Which solvable potential comes closest to the Debye-screened Cornell potential for bottom–charm mesons?

In the continuum in three dimensions, H = −0.4∇² + V(r), in GeV and GeV⁻¹, for a reduced mass of 1.25, with V(r) = −0.5e^(−0.4r)/r + 0.5(1 − e^(−0.4r)). With n radial nodes, bound the levels (n = 0, ℓ = 0), (n = 0, ℓ = 1) and (n = 1, ℓ = 0) by pointwise comparison with solvable potentials. Errors, in brackets, are relative to the binding energy below V(∞) = 0.5.

Bounds are rounded outwards (lower ones down, upper ones up). Errors and the gap come from the printed numbers.

Let U be V plus the centrifugal term. If U − W ≥ c everywhere, min–max puts each level above c plus W's level, and U − W ≤ c puts it below. Each c is proved in interval arithmetic, for rounded parameters. Only some of the forms tried are listed. On each side the last is the best, leaving aside any that barely improves on a simpler one. Errors are measured from the middle of the node count's interval.

For n = 0, ℓ = 0, U = −0.5e^(−0.4r)/r + 0.5(1 − e^(−0.4r)), and a validated node count gives 0.2426 < E < 0.2427.
- The Coulomb form, W = 0.4[s(s − 1)/r² − b/r], has the level 0.4[−b²/(2n + 2s)²]. With s = 1 and b = 1.61: W = −0.644/r and U − W ≥ 0.4693, tightest at r ≈ 1.2. Adding 0.4[−(1.61/2)²] ≈ −0.2592 gives E ≥ 0.210 (13%).
- From below, the search found no gain from moving s away from 1 in the Coulomb form.
- Kratzer, with s = 1.22 and b = 2.14: W = 0.10736/r² − 0.856/r and U − W ≤ 0.5868, tightest at r ≈ 0.73 and 5.9. Adding 0.4[−(2.14/2.44)²] ≈ −0.3077 gives E ≤ 0.280 (15%).
- The trigonometric Rosen–Morse form, W = 0.4[s(s − 1)α²/sin²(αr) − bα cot(αr)], has the level 0.4[−b²/(2n + 2s)² + α²(n + s)²] inside a wall at π/α. With α = 0.42, s = 1.05 and b = 1.52: W = 0.0037044/sin²(0.42r) − 0.25536 cot(0.42r) and U − W ≤ 0.3854, tightest at r ≈ 0.49 and 2.1. Adding 0.4[0.441² − (1.52/2.1)²] ≈ −0.1318 gives E ≤ 0.254 (4.4%).
The gap is 17%. This is how far the two best curves lie from U:
r | 0.37 | 0.84 | 1.6 | 2.8 | 4.4
probability inside r | 2% | 15% | 48% | 85% | 98%
Coulomb, below | 0.1746 | 0.0147 | 0.0048 | 0.0393 | 0.0715
trigonometric Rosen–Morse, above | 0.0067 | 0.0056 | 0.0024 | 0.0048 | 0.0676

For n = 0, ℓ = 1, U = −0.5e^(−0.4r)/r + 0.5(1 − e^(−0.4r)) + 0.8/r², and a validated node count gives 0.47428 < E < 0.47429.
- The Pöschl–Teller form, W = 0.4[α²s(s − 1)/sinh²(αr) − α²b(b + 1) sech²(αr)], has the level 0.4[−α²(b − s − 2n)²] if b > s + 2n. With α = 0.31, s = 1.54 and b = 2.3: W = 0.031966704/sinh²(0.31r) − 0.2917596 sech²(0.31r) and U − W ≥ 0.49253, tightest at r ≈ 1.9 and 5.3. Adding 0.4[−(0.31·0.76)²] ≈ −0.02220 gives E ≥ 0.4703 (15%).
- Pöschl–Teller, with α = 0.31, s = 2 and b = 2.69: W = 0.07688/sinh²(0.31r) − 0.381559284 sech²(0.31r) and U − W ≤ 0.50254, tightest at r ≈ 3.6 and 15. Adding 0.4[−(0.31·0.69)²] ≈ −0.01830 gives E ≤ 0.4843 (39%).
- Kratzer, with s = 2.19 and b = 2.54: W = 1.04244/r² − 1.016/r and U − W ≤ 0.61282, tightest at r ≈ 1.4 and 4.4. Adding 0.4[−(2.54/4.38)²] ≈ −0.134518 gives E ≤ 0.4784 (16%).
- The Eckart form, W = 0.4[s(s − 1)α²/sinh²(αr) − bα coth(αr)], has the level 0.4[−b²/(2n + 2s)² − α²(n + s)²] if b > 2α(n + s)². With α = 0.16, s = 2.36 and b = 3.23: W = 0.032866304/sinh²(0.16r) − 0.20672 coth(0.16r) and U − W ≤ 0.72069, tightest at r ≈ 2.0 and 5.7. Adding 0.4[−(3.23/4.72)² − 0.3776²] ≈ −0.24435 gives E ≤ 0.4764 (8.2%).

For n = 1, ℓ = 0, U = −0.5e^(−0.4r)/r + 0.5(1 − e^(−0.4r)), and a validated node count gives 0.48433 < E < 0.48434.
- Eckart, with α = 0.13, s = 1 and b = 2.28: W = −0.11856 coth(0.13r) and U − W ≥ 0.61844, tightest at r ≈ 2.9 and ∞. Adding 0.4[−(2.28/4)² − 0.26²] ≈ −0.15700 gives E ≥ 0.4614 (146%).
- Kratzer, with s = 1.25 and b = 2.2: W = 0.125/r² − 0.88/r and U − W ≤ 0.59043, tightest at r ≈ 5.7. Adding 0.4[−(2.2/4.5)²] ≈ −0.09560 gives E ≤ 0.4949 (67%).
- Trigonometric Rosen–Morse, with α = 0.014, s = 1.13 and b = 1.92: W = 0.00001151696/sin²(0.014r) − 0.010752 cot(0.014r) and U − W ≤ 0.5736, tightest at r ≈ 0.50 and 6.6. Adding 0.4[0.02982² − (1.92/4.26)²] ≈ −0.080898 gives E ≤ 0.4928 (54%).
- Eckart, with α = 0.12, s = 1.23 and b = 2.21: W = 0.001629504/sinh²(0.12r) − 0.10608 coth(0.12r) and U − W ≤ 0.61835, tightest at r ≈ 0.70 and 7.6. Adding 0.4[−(2.21/4.46)² − 0.2676²] ≈ −0.12686 gives E ≤ 0.4915 (46%).

By these comparisons, the step from (n = 0, ℓ = 1) up to (n = 1, ℓ = 0) is between −0.015 and 0.022, which leaves their order open.